Adsorbed layer on the two-sublattice honeycomb lattice, with V₁, V₂, V₂′, W and ε_A

The infinite two-sublattice honeycomb lattice consists of the integer points (x, y) with x − y ≡ 1 (type A) or 2 (type B) mod 3, with metric R² = x² + xy + y². Each site has an occupation n = 0 or 1, and H = Σ V nᵢnⱼ + Σ W nᵢnⱼnₖ, counting each pair once, with couplings labelled by symmetry class. A particle also costs ε_A on type A. The particles model adatoms on the fcc (A) and hcp (B) hollows of a (111) face, ignoring any lower symmetry of the substrate. W acts on every image of the triangle (1,0), (2,0), (0,1) (3/2 per site).

class | R² | example | pairs per site
1 | 1 | (1,0) to (0,1), A–B | 3/2
2 | 3 | (1,0) to (0,2), A–A | 3/2
2′ | 3 | (2,0) to (0,1), B–B | 3/2

Bound the least energy per site E₀ at each coverage θ from 0 to 1/2, for (V₁, V₂, V₂′, W, ε_A) = (10, 8, 8, −1, 10).

With spatial averages θ = ⟨n⟩, P = ⟨nᵢnⱼ⟩ and T = ⟨nᵢnⱼnₖ⟩, the energy per site is E = (3/2)V₁P₁ + (3/2)V₂P₂ + (3/2)V₂′P₂′ + (3/2)WT + (1/2)ε_A θ_A. An inequality that holds in every state of a small cluster can be averaged over all the cluster's symmetry images. That makes it a linear constraint on these moments in any configuration, periodic or not. Below, a, b, c, … are the values on a cluster's sites, in order, and brackets give the classes of their pairs. Coexisting domains of two structures attain the chord between their points (θ, E). Kanamori's method proves a chord to be E₀ by writing E minus the chord as a sum of nonnegative terms. Overall θ = (θ_A + θ_B)/2.

For (10, 8, 8, −1, 10), E = 5θ_A + 15P₁ + 12P₂ + 12P₂′ − (3/2)T. A search of periodic cells suggests these structures, with moments (θ_A, θ_B, P₁, P₂, P₂′, T):
I: the empty lattice; (0, 0, 0, 0, 0, 0); θ = 0, E = 0
II: particles only at (0,1), with periods (3,0), (0,3) (6-site √3×√3 cell); (0, 1/3, 0, 0, 0, 0); θ = 1/6, E = 0
III: particles only at (1,0), (1,2), with periods (2,2), (−2,4) (8-site 2×2 cell); (1/4, 1/4, 0, 0, 0, 0); θ = 1/4, E = 5/4
IV: particles only where y ≡ 0 mod 3 (6-site √3×√3 cell); (1/3, 1/3, 1/9, 0, 0, 0); θ = 1/3, E = 10/3
V: particles only where 4x − y ≡ 1, 8, 11, 14 mod 15 (10-site cell); (1/5, 3/5, 1/15, 0, 4/15, 0); θ = 2/5, E = 26/5
VI: particles only at (1,0), (2,0), (1,2), with periods (3,0), (0,3) (6-site √3×√3 cell); (1/3, 2/3, 2/9, 0, 1/3, 1/9); θ = 1/2, E = 53/6

On the triangle a (1,0), b (2,0), c (0,1) [types ABB; ab, ac in class 1; abc in T], ⟨ab(1−c) + ac(1−b)⟩ = 2P₁ − 2T, so L₁ = P₁ − T ≥ 0.
Chord I–II is exact, as E = (3/2)L₁ + 5θ_A + (27/2)P₁ + 12P₂ + 12P₂′ ≥ 0.
On the centred triangle a (1,−1), b (1,0), c (2,0), d (0,1) [types BABB; ab, bc, bd in class 1; ac, ad, cd in 2′; abc, abd, bcd in T], L₂ = ⟨acd(1−b) + (1−a)(1−b)(1−c)(1−d)⟩ = 1 − θ_A − 3θ_B + 3P₁ + 3P₂′ − 3T ≥ 0.
Chord II–III is exact, as E − (15θ − 5/2) = (5/2)L₂ + (15/2)P₁ + 12P₂ + (9/2)P₂′ + 6T ≥ 0.
On the centred triangle a (1,0), b (−1,1), c (0,1), d (0,2) [types AABA; ac, bc, cd in 1; ab, ad, bd in 2], the integer N = a+b+c+d has ⟨N⟩ = 3θ_A + θ_B and ⟨N²⟩ = 3θ_A + θ_B + 6P₁ + 6P₂, so (N−1)(N−2) ≥ 0 gives L₃ = 1 − 3θ_A − θ_B + 3P₁ + 3P₂ ≥ 0.
Chord III–IV is exact, as E − (25θ − 5) = (15/4)L₂ + (5/4)L₃ + (33/4)P₂ + (3/4)P₂′ + (39/4)T ≥ 0.
On (1,−1), (2,0), (0,1) [types BBB; all pairs in class 2′], (a+b+c−1)(a+b+c−2) ≥ 0 gives L₄ = 1 − 3θ_B + 3P₂′ ≥ 0.
Chord IV–V is exact, as E − (28θ − 6) = 3L₂ + 2L₃ + L₄ + 6P₂ + (15/2)T ≥ 0.
On the centred triangle a (1,−1), b (1,0), c (2,0), d (0,1) [types BABB; ab, bc, bd in 1; ac, ad, cd in 2′], N = a+b+c+d has ⟨N⟩ = θ_A + 3θ_B and ⟨N²⟩ = θ_A + 3θ_B + 6P₁ + 6P₂′, so (N−2)(N−3) ≥ 0 gives L₅ = 3 − 2θ_A − 6θ_B + 3P₁ + 3P₂′ ≥ 0.
Chord V–VI is exact, as E − ((109/3)θ − 28/3) = (1/2)L₂ + (11/3)L₃ + (8/3)L₄ + (5/6)L₅ + P₂ ≥ 0.

So at chemical potential μ the ground state has θ = 1/6 for 0 < μ < 15, θ = 1/4 for 15 < μ < 25, θ = 1/3 for 25 < μ < 28 and θ = 2/5 for 28 < μ < 109/3. A linear program at fixed θ also bounds E₀, starting from the range that the one-site moments leave each term alone (Fréchet's inequalities). The table gives its bound at the θ of II, III, IV, V and VI as larger clusters are admitted, and the worst gap there, relative to the 155/48 by which VI beats a random arrangement with the same θ, which has E = 193/16.

θ | 1/6 | 1/4 | 1/3 | 2/5 | 1/2 | gap
each term alone (Fréchet) | 0 | 0 | 7/12 | 21/20 | 7/4 | 219%
plus L on ≤ 3 sites | 0 | 5/6 | 5/3 | 7/3 | 9/2 | 134%
plus L on ≤ 4 sites | 0 | 5/4 | 10/3 | 26/5 | 53/6 | 0

The searches whose results were kept took 0.04 s, with candidate clusters and inequalities already listed.